Which solvable potential comes closest to a two-Yukawa nucleon–nucleon potential?

In the continuum in three dimensions, H = −41.5∇² + V(r), in MeV and fm, with V(r) = (1200e^(−3r) − 750e^(−1.5r))/r. With n radial nodes, bound the level (n = 0, ℓ = 0) by pointwise comparison with solvable potentials. Errors, in brackets, are relative to the binding energy.

Bounds are rounded outwards (lower ones down, upper ones up). Errors and the gap come from the printed numbers.

Let U be V plus the centrifugal term. If U − W ≥ c everywhere, min–max puts each level above c plus W's level, and U − W ≤ c puts it below. Each c is proved in interval arithmetic, for rounded parameters. Only some of the forms tried are listed. On each side the last is the best, leaving aside any that barely improves on a simpler one. Errors are measured from the middle of the node count's interval.

For n = 0, ℓ = 0, U = (1200e^(−3r) − 750e^(−1.5r))/r, and a validated node count gives −28.26 < E < −28.25.
- The Morse form, W = 41.5[α²b²(e^(−2α(r − s)) − 2e^(−α(r − s)))], has the level 41.5[−α²(b − n − ½)²] if b > n + ½, on the whole line, which only lowers it. With α = 2.5, s = 0.58 and b = 0.812: W = 171.01735[e^(−5(r − 0.58)) − 2e^(−2.5(r − 0.58))] and U − W ≥ −11.59, tightest at r ≈ 0.45 and 1.4. Adding 41.5[−(2.5·0.312)²] ≈ −25.25 gives E ≥ −36.9 (31%).
- The Kratzer form, W = 41.5[s(s − 1)/r² − b/r], has the level 41.5[−b²/(2n + 2s)²]. With s = 2.09 and b = 8.3: W = 94.54115/r² − 344.45/r and U − W ≤ 145.65, tightest at r ≈ 0.37 and 1.3. Adding 41.5[−(8.3/4.18)²] ≈ −163.63 gives E ≤ −17.9 (37%).
- The Pöschl–Teller form, W = 41.5[α²s(s − 1)/sinh²(αr) − α²b(b + 1) sech²(αr)], has the level 41.5[−α²(b − s − 2n)²] if b > s + 2n. With α = 1.2, s = 1.59 and b = 2.23: W = 56.060856/sinh²(1.2r) − 430.445304 sech²(1.2r) and U − W ≤ 0.57, tightest at r ≈ 0.81. Adding 41.5[−(1.2·0.64)²] ≈ −24.48 gives E ≤ −23.9 (15%).
The gap is 46%. This is how far the two best curves lie from U:
r | 0.4 | 0.74 | 1.3 | 2.1 | 3.4
probability inside r | 2% | 15% | 51% | 85% | 98%
Morse, below | 1.9 | 6.1 | 0.1 | 4.9 | 10.6
Pöschl–Teller, above | 6.7 | 0.3 | 5.1 | 5.3 | 1.5